Weighted cluster bounds for the Kondo lattice model on the honeycomb lattice at n = 1

Spin-½ electrons move on an infinite two-dimensional lattice with sites A and B in each cell. Each site i also has a localized spin ½, labelled i′. Each cell's bonds, with the far end's cell offset in brackets, are A–B, B–A(1,0), B–A(0,1). Each site has three bonds.

  H = −Σ_bonds t T_ij + Σ_sites J_K S_i·S_i′,

with T_ij = Σ_σ (c†_iσ c_jσ + h.c.) and S_i the spin at i. Here t = 1 and J_K = 6. There is n = 1 electron per site, and e is the ground-state energy per site. How well do clusters of 2 to 6 sites, and stars, bound e from below?

Bounds are rounded outwards (lower ones down, upper ones up), and levels are rounded down unless marked “about”. Unless stated otherwise, gaps and percentages come from the printed numbers.

Single bonds. Sharing each site's terms equally among its bonds writes H as a sum of two-site operators h.
  3 per cell: h = −T_12 + 2(S_1·S_1′ + S_2·S_2′). With N = 0 to 4 electrons the lowest levels are 0, −0.5 − √3 ≥ −2.2321, −0.5 − 0.5√33 ≥ −3.3723, −0.5 − √3 ≥ −2.2321 and 0.
The minima add, so e ≥ 3 × (−3.3723)/2 ≥ −5.0585.

Stars. Give each site its own terms and half of each of its bonds. Its neighbours then enter through a single orbital 2, with hopping ½√(Σt²).
  Σt² = 3 × 1², so h = −√0.75 T_12 + 6 S_1·S_1′, with lowest levels 0, −2.25 − 0.25√93 ≥ −4.6610, −4.6741, −2.25 − 0.25√93 ≥ −4.6610 and 0 for N = 0 to 4.
So e ≥ 2 × (−4.6741)/2 = −4.6741.

Upper bounds come from trial states. Uncorrelated sites, filled at random so as to minimize just the on-site terms, have energy −4.5. A Fermi sea among frozen local spins (hardly any net spin) gives e ≤ −2.2330. Separate strips holding 13/15 of the bonds, in matrix-product states of bond dimension 120, give e ≤ −4.6458. A gap is the distance from a lower bound to −4.6458, relative to the energy −4.5 + 4.6458 = 0.1458 gained over the uncorrelated sites.

Anderson's clusters. Averaging a ground state over the lattice's symmetries keeps its energy and gives equivalent terms equal means. All sites are equivalent. So if a cluster operator h has the same total coefficient, for each type of term, as one cell of H, then 2e = ⟨h⟩, which is at least the lowest level λ of h over all sectors of particle number and Sᶻ. Particle–hole symmetry makes a chemical potential unnecessary. A cluster's means refer to the lowest state of h, or to a mixture if there are several. The table gives the lower bound on e when each total is shared equally, and when the shares are optimized. Sites are named by position, so B10 is site B of cell (1,0).
row | sites | shape | bonds | largest sector | equal weights | optimized | gap | seconds
(a) | A00 B00 A01 | path | 2 | 56 | −4.8966 | −4.7625 | 80% | <0.1
(b) | A00 B00 A01 A10 | star | 3 | 346 | −4.8461 | −4.6716 | 18% | 0.2
(c) | A01 B01 A10 B10 A11 | path | 4 | 2252 | −4.8248 | −4.7577 | 77% | 1
(d) | A00 B00 A01 B01 A10 | tree | 4 | 2252 | −4.8236 | −4.6714 | 18% | 2
(e) | B00 A01 B01 A10 B10 A11 | 6-ring | 6 | 15184 | −4.7563 | −4.7563 | 76% | 26
(f) | A01 B01 A02 B10 A11 B11 | tree | 5 | 15184 | −4.8092 | −4.6702 | 17% | 47
Optimized, (b) with 4 sites beats every equal-weight row. At equal size, optimized (f) beats (e) despite having fewer bonds.

Number the sites as listed, from 1. Row (a) has bonds 12 23. Its optimized weights round to
  h = −3(T_12 + T_23)/2 + 0.13(S_1·S_1′ + S_3·S_3′)/2 + 11.87 S_2·S_2′.
With 0, 1, 2, … electrons the lowest levels are about 0.00, −9.38, −9.479, −9.525, −9.479, −9.38, 0.00. The proved minimum gives e ≥ −9.5250/2 = −4.7625.

Row (c) has bonds 12 25 34 45. Its optimized weights round to
  h = −(T_12 + T_34)/2 − 2(T_25 + T_45)/2 + 8.06(S_2·S_2′ + S_4·S_4′)/2 + 3.94 S_5·S_5′.
The levels are about 0.00, −3.96, −7.12, −9.505, −9.510, −9.515, −9.510, −9.505, −7.12, −3.96, 0.00. The proved minimum gives e ≥ −9.5154/2 = −4.7577.

Row (d) has bonds 12 23 25 34. In its certificate, h is the sum over rows of the coefficient times the average of the operators.
operators | equal share | mean at equal shares (uncertified) | optimized coefficient, rounded
T_ij, total −3:
  T_12, T_25 | 1/2 | 0.44 | −1.99
  T_23 | 1/4 | 0.43 | −1
  T_34 | 1/4 | 0.45 | −0.01
S_i·S_i′, total 12:
  S_1·S_1′, S_5·S_5′ | 2/5 | −0.71 | 0.04
  S_2·S_2′ | 1/5 | −0.65 | 11.88
  S_3·S_3′ | 1/5 | −0.68 | 0.08
  S_4·S_4′ | 1/5 | −0.71 | 0
The levels are about 0.00, −9.23, −9.305, −9.328, −9.343, −9.343, −9.343, −9.328, −9.305, −9.23, 0.00. The proved minimum gives e ≥ −9.3428/2 = −4.6714. Equal weights let ⟨S_2·S_2′⟩ exceed ⟨S_4·S_4′⟩ by 0.06, and the optimum brings both to about −0.72. Site 4 ends up nearly unused.

Reweighting (d) gains 0.1522, or 86% of its gap at equal weights. By the unrounded bounds of separate runs, reweighting only S_i·S_i′ gives 67% of that gain and only T_ij gives under 1%.

The gap 0.0256 of (d) splits among the terms of H by the difference of their uncertified means:
term | coefficient per site | mean in the bound | in the best trial state | part of the gap
T_ij | −1.5 | 0.2354 | 0.1959 | 0.0593
S_i·S_i′ | 6 | −0.7197 | −0.7253 | −0.0336
These approximate parts add up to 0.0257.

Result: −4.6702 ≤ e ≤ −4.6458, a gap of 17%. The lower bound comes from row (f), by a separate certificate that is not shown.